Casimir bounds for Cr₆Mn as a ring of 7

Sites 1…6 are Cr³⁺ (s = 3/2); site 7 is Mn²⁺ (s = 5/2). H = Σ J Sᵢ·Sⱼ over 7 bonds (model values, cm⁻¹):
J = 12 on 1–2, 2–3, 3–4, 4–5, 5–6
J = 10 on 1–7, 6–7
Bound E₀, the lowest of its 24,576 energies, by splitting H into solvable pieces.

Bounds are rounded outwards (lower ones down, upper ones up). Gaps, the slack and its shares come from the printed numbers.

If H is a sum of pieces, E₀ is at least the sum of their lowest eigenvalues. S(A) sums the spins on the sites A, so S(A)² = Σ s(s+1) + 2Σ Sᵢ·Sⱼ. Two such spins of sizes a and b, coupled to c (written a ⊗ b → c), have S(A)·S(B) = [c(c+1) − a(a+1) − b(b+1)]/2. Images are under (1 6)(2 5)(3 4).

Minimizing each bond, E₀ ≥ −5×12×(3/2)×(3/2 + 1) − 2×10×(3/2)×(5/2 + 1) = −330. That would need S₁·S(2,7) = −3.75 − 5.25 = −9, below its minimum −7.5.

A star is a site with some of its neighbours. A linear program shares the couplings among stars:
  6 S₁·S(2,7) ≥ −6×(3/2)×(4 + 1) = −45; likewise S₆·S(5,7)
  6 S₂·S(1,3) ≥ −6×(3/2)×(3 + 1) = −36; likewise S₅·S(4,6)
  6 S₃·S(2,4) ≥ −6×(3/2)×(3 + 1) = −36; likewise S₄·S(3,5)
  4 S₇·S(1,6) ≥ −4×(5/2)×(3 + 1) = −40
Pairs in several pieces get their full J: 2×6 = 12 on 1–2, 2–3, 3–4; 6 + 4 = 10 on 1–7 (and pairs equivalent by symmetry). So E₀ ≥ −2×45 − 2×36 − 2×36 − 40 = −274.

S(A)², S(B)² and S(A)·S(B) commute, so mixed pieces are solvable too, bonded or not:
  9.6 S₁·S(2,7) + 1.8 S(2,7)² is least at 3/2 ⊗ 4 → 5/2: 9.6×(−7.5) + 1.8×20 = −36 [2 images]
  2.4 S₂·S(1,3) + 0.55 S(1,3)² is least at 3/2 ⊗ 3 → 3/2: 2.4×(−6) + 0.55×12 = −7.8 [2 images]
  −1.9 S₂·S(4,5) + 1.8 S(4,5)² is least at 3/2 ⊗ 0 → 3/2: −1.9×0 + 1.8×0 = 0 [2 images]
  −0.55 S₂·S(6,7) + 0.2 S(6,7)² is least at 3/2 ⊗ 2 → 7/2: −0.55×3 + 0.2×6 = −0.45 [2 images]
  −1.1 S₃·S(1,5) + 0.275 S(1,5)² is least at 3/2 ⊗ 3 → 9/2: −1.1×4.5 + 0.275×12 = −1.65 [2 images]
  6 S₃·S(2,4) + 1.5 S(2,4)² is least at 3/2 ⊗ 3 → 3/2: 6×(−6) + 1.5×12 = −18 [2 images]
  −3.05 S₇·S(2,5) + 1.9 S(2,5)² is least at 5/2 ⊗ 2 → 9/2: −3.05×5 + 1.9×6 = −3.85
Pairs in several pieces get their full J: 9.6 + 2.4 = 12 on 1–2; 1.1 − 1.1 = 0 on 1–3; 0.55 − 0.55 = 0 on 1–5; 9.6 + 0.4 = 10 on 1–7; 6 + 3.6 + 2.4 = 12 on 2–3; 3 − 1.1 − 1.9 = 0 on 2–4; 3.8 − 2×1.9 = 0 on 2–5; 3.6 − 0.55 − 3.05 = 0 on 2–7; 2×6 = 12 on 3–4 (and pairs equivalent by symmetry). Subtract the squares' s(s+1) terms, 24.3×3.75 + 4×8.75 = 126.125. So E₀ ≥ −2×36 − 2×7.8 − 2×0.45 − 2×1.65 − 2×18 − 3.85 − 126.125 = −257.775.

Any state's mean energy bounds E₀ from above. A collinear state with 2, 4, 7 down frustrates 5–6 and gives −2×37.5 − 4×27 + 27 = −156. In a coupled state Sᵢ acts as gᵢS(A) (projection theorem), with g = 1 at first. Joining A to B adds the energy K times the product S(A)·S(B), where K = Σ J gᵢgⱼ over the bonds between them:
  S₁ with S₇, 3/2 ⊗ 5/2 → 1: product (2 − 3.75 − 8.75)/2 = −5.25, K = 10, energy −52.5; g scales by (3.75 − 5.25)/2 = −3/4 and 7/4.
  S(1,7) with S₆, 1 ⊗ 3/2 → 1/2: product (0.75 − 2 − 3.75)/2 = −2.5, K = 10×(7/4) = 17.5, energy −43.75; g scales by (2 − 2.5)/0.75 = −2/3 and 5/3.
  S(1,6,7) with S₅, 1/2 ⊗ 3/2 → 1: product (2 − 0.75 − 3.75)/2 = −1.25, K = 12×(5/3) = 20, energy −25; g scales by (0.75 − 1.25)/2 = −1/4 and 5/4.
  S(1,5,6,7) with S₄, 1 ⊗ 3/2 → 1/2: product (0.75 − 2 − 3.75)/2 = −2.5, K = 12×(5/4) = 15, energy −37.5; g scales by (2 − 2.5)/0.75 = −2/3 and 5/3.
  S(1,4,5,6,7) with S₂, 1/2 ⊗ 3/2 → 2: product (6 − 0.75 − 3.75)/2 = 0.75, K = 12×(1/12) = 1, energy 0.75; g scales by (0.75 + 0.75)/6 = 1/4 and 3/4.
  S(1,2,4,5,6,7) with S₃, 2 ⊗ 3/2 → 1/2: product (0.75 − 6 − 3.75)/2 = −4.5, K = 12×(3/4) + 12×(5/12) = 14, energy −63.
So E₀ ≤ −52.5 − 43.75 − 25 − 37.5 + 0.75 − 63 = −221, with S = 1/2.

method | certified E₀ | relative gap to −244.99
7 bonds | ≥ −330.00 | 35%
+ 7 stars | ≥ −274.00 | 12%
13 pieces as above | ≥ −257.78 | 5.2%
best mixed pieces found (0.2 s) | ≥ −256.41 | 4.7%
SDP, ⟨O†O⟩ ≥ 0 for O linear in the spins (12 moments, <0.1 s) | ≥ −306.36 | 25%
SDP, O quadratic (135 moments, 0.1 s) | ≥ −247.58 | 1.1%
collinear | ≤ −156.00 | 36%
coupled | ≤ −221.00 | 9.8%
diagonalization (blocks ≤ 525, 0.6 s) | −245.00 to −244.99 | 0

Uncertified ⟨Sᵢ·Sⱼ⟩, averaged over images, in the ground state (coupled state in brackets): −2.31 (−1.01) on 1–2, −4.49 (−4.81) on 1–7, −3.00 (−3.25) on 2–3, −2.32 (−1.88) on 3–4. The last split's slack, −244.99 + 257.775 = 12.785, divides among its pieces by how far their means in that state (from unrounded correlations) exceed their minima:
piece | mean | minimum | share with images
−1.9 S₂·S(4,5) + 1.8 S(4,5)² | 1.65 | 0 | 26%
−3.05 S₇·S(2,5) + 1.9 S(2,5)² | −0.86 | −3.85 | 23%
6 S₃·S(2,4) + 1.5 S(2,4)² | −16.96 | −18 | 16%
9.6 S₁·S(2,7) + 1.8 S(2,7)² | −35.36 | −36 | 10%
−1.1 S₃·S(1,5) + 0.275 S(1,5)² | −1.03 | −1.65 | 10%
2.4 S₂·S(1,3) + 0.55 S(1,3)² | −7.19 | −7.8 | 10%
−0.55 S₂·S(6,7) + 0.2 S(6,7)² | −0.11 | −0.45 | 5%

Diagonalization finds S = 1/2 for the ground state. It puts other total spins, led by 3/2, above −241.03, so at least 3.96 cm⁻¹ higher.